Squares of differential operators for a position-dependent mass

On the line, with p = −i d/dx, let H = px²p + p² + 3x². Enclose E₀, the infimum of ⟨H⟩.

H is real, so take ψ real. Products are reduced by parts: ∫fψψ′ = −½∫f′ψ².

The squares
  ‖xψ′‖² = ⟨px²p⟩
  ‖ψ′ + (17/10)xψ‖² = ⟨p² + (289/100)x² − 17/10⟩
  (11/100)‖xψ‖² = ⟨(11/100)x²⟩
add up to ⟨H − 17/10⟩, so E₀ ≥ 17/10 = 1.7.

Mixing xψ′ into the squares does better:
  ‖xψ′ + (1/2)ψ‖² = ⟨px²p − 1/4⟩
  ‖ψ′ + (17/10)xψ‖² = ⟨p² + (289/100)x² − 17/10⟩
  (11/100)‖xψ‖² = ⟨(11/100)x²⟩
These add up to ⟨H − 39/20⟩, so E₀ ≥ 39/20 = 1.95.

The state e^(−x²) has ⟨px²p⟩ = 3/4, ⟨p²⟩ = 1 and ⟨x²⟩ = 1/4, so E₀ ≤ 3/4 + 1 + 3/4 = 5/2 = 2.5.

So 1.95 ≤ E₀ ≤ 2.50, a gap of 29% of the height above the least value of H's Weyl symbol (1.91). Numerically (uncertified) E₀ ≈ 2.414. On the same scale the lower bounds 1.70 and 1.95 miss it by 37% and 24%, and the upper by 4.5%.